The Hartree–Fock weight in HBF, from energy moments

HBF lies in the yz plane, with z pointing from B to F and H on the +y side. It has B–H = 1.22 Å, B–F = 1.30 Å and ∠HBF = 121°. Ĥ is the Coulomb Hamiltonian of 9 electrons (6 more are frozen) in 8 orbitals: 4a′² 5a′² 1a″² 6a′² 7a′¹ of Hartree–Fock (ROHF) in cc-pVDZ, and the 3 virtual combinations closest to the STO-3G space. Its rounded integrals define a finite-basis problem, not the continuum one. Energies are in mEh, with totals counted from E(ROHF) = −124.683 Eh. The spin-averaged Fock levels are 4a′ −801 (81% on F), 5a′ −709 (85% on F), 1a″ −689 (91% on F), 6a′ −580 (46% on H), 7a′ −115 (90% on B), 2a″ 220 (91% on B), 8a′ 607 (63% on B) and 9a′ 673 (65% on B). Percentages are uncertified weights of orbitals on atoms and, below, of vectors in excitations i → a of the ROHF determinant (only the largest are listed).

ψ is the lowest of 1204 ²A′ states (in Cs), with energy E₀. Bound w = |⟨Φ|ψ⟩|², for the ROHF determinant Φ, from its Lanczos coefficients a_k (diagonal) and b_k, which encode its energy moments, and a sharp floor under the second level. Bounds are rounded outwards. Widths are taken from the printed bounds; other table entries, intermediate steps and diagnostics use unrounded values.

As exceptions, (V/D)², the share of the variance and the share of the slack come from the printed numbers.

The second ²A′ level (85% 6a′ → 7a′), rounded down, is β = 286. A verified Cholesky factorization of Ĥ − β plus a rank-one term proves that only ψ lies below it (this step needs the whole matrix, and is not timed below). So w is Φ's whole weight below 286. These are the heaviest excitations in ψ, each with the norm V and mean energy D of its part of ĤΦ, and the first-order weight (V/D)² (all uncertified):
excitation | coupling V | energy D | (V/D)² | weight in ψ
1a″ → 2a″ | 10 | 543 | 0.00034 | 0.0024
6a′² → 8a′² | 76 | 1674 | 0.0021 | 0.0020
4a′ 1a″ → 2a″ 8a′ | 84 | 1986 | 0.0018 | 0.0020
1a″² → 2a″² | 63 | 1670 | 0.0014 | 0.0016
6a′ 7a′ → 2a″² | 23 | 623 | 0.0014 | 0.0016

Their V² make up 26% of the variance, b₁² = 260.84². With a₁ = 0, Cantelli's inequality gives w ≥ 286²/(286² + 260.84²) ≈ 0.545. Next, a₂ = 1961.96, so the Ritz values are 980.98 ∓ √(980.98² + 260.84²) = −34.09 and 1996.05. As E₀ is below the first, averaging (Ĥ − 1996.05)² in Φ gives w ≤ (260.84² + 1996.05²)/2030.14² ≈ 0.984 (Gauss). For the other side, the pivots of the Lanczos matrix minus β start from d₁ = −286, with d₂ = 1961.96 − 286 + 260.84²/286 = 1913.9. Closing the chain with a* = β + b₂²/d₂ = 286 + 894.56²/1913.9 = 704.1 makes β an eigenvalue, with the levels −68.4, 286 and 2448.5 (Gauss–Radau) and the lowest eigenvector (1, −0.2623, 0.3037). No spectrum with these moments has less weight below β (Chebyshev–Markov–Stieltjes), so w ≥ 1/(1 + 0.2623² + 0.3037²) ≈ 0.861.

Repeating this for 10 steps (16 ms to find a_k and b_k), the lowest levels also enclose E₀ (Lehmann, Ritz). The last column uses the uncertified w = 0.97011:
k | a_k | b_k | d_k | a* | E₀ ≥ | E₀ ≤ | w ≥ | w ≤ | width/(1 − w)
1 | 0 | 261 | −286 | 48 | −237.9 | 0 | 0.545 | 1 | 15
2 | 1962 | 895 | 1914 | 704 | −68.5 | −34.0 | 0.861 | 0.984 | 4.1
3 | 3743 | 2005 | 3039 | 1609 | −47.9 | −38.0 | 0.935 | 0.979 | 1.5
4 | 4844 | 2740 | 3236 | 2606 | −43.4 | −39.3 | 0.954 | 0.976 | 0.74
5 | 6108 | 3158 | 3502 | 3133 | −42.0 | −39.9 | 0.962 | 0.974 | 0.40
6 | 6729 | 3240 | 3596 | 3205 | −41.27 | −40.27 | 0.9659 | 0.9725 | 0.22
7 | 6149 | 2469 | 2943 | 2358 | −40.95 | −40.49 | 0.9680 | 0.9715 | 0.12
8 | 5383 | 3326 | 3026 | 3943 | −40.84 | −40.58 | 0.9688 | 0.9710 | 0.074
9 | 7562 | 2955 | 3619 | 2699 | −40.77 | −40.64 | 0.9693 | 0.9706 | 0.043
10 | 6307 | 2926 | 3608 | 2659 | −40.728 | −40.670 | 0.96976 | 0.97036 | 0.020

At k = 3, 80% of the slack is in the lower bound, whose spectrum puts 0.049 at 286. The true second level has 0.00091, and the heaviest excited levels have 0.0034 at 433 (71% 1a″ → 2a″), 0.00093 at 594 (76% 6a′ 7a′ → 2a″²) and 0.0012 at 1608 (21% 5a′ 6a′ → 8a′ 9a′), uncertified. Lowering β to 123 or 25 would leave w ≥ 0.842 or 0.492. Knowing E₀ = −40.70 would give Eckart's w ≥ 286/326.70 ≈ 0.875, and Gordon's w ≤ 1/(1 + (40.70/260.84)²) ≈ 0.977, and then [0.957, 0.974] at k = 2, [0.9658, 0.9717] at k = 3 and [0.9681, 0.9709] at k = 4.

Varying B–F, with new orbitals each time:
B–F | b₁ | a₂ | b₂ | β | w ≥ (Cantelli) | w at k = 2 | w later | heaviest excitation
1.10 Å | 264 | 2166 | 979 | 294 | 0.553 | [0.867, 0.986] | [0.9728, 0.9757] at k = 7 | 0.45% 6a′² → 8a′²
1.30 Å | 261 | 1962 | 895 | 286 | 0.545 | [0.861, 0.984] | [0.9680, 0.9715] at k = 7 | 0.24% 1a″ → 2a″
1.50 Å | 255 | 1721 | 788 | 264 | 0.517 | [0.847, 0.980] | [0.9605, 0.9650] at k = 7 | 0.33% 1a″ → 2a″
1.80 Å | 242 | 1432 | 661 | 172 | 0.335 | [0.761, 0.974] | [0.9453, 0.9496] at k = 9 | 0.41% 1a″ → 2a″
2.10 Å | 229 | 1276 | 588 | 83 | 0.116 | [0.565, 0.971] | [0.9245, 0.9286] at k = 12 | 1.5% 6a′² → 8a′²

So w falls at each step from 1.10 Å to 2.10 Å.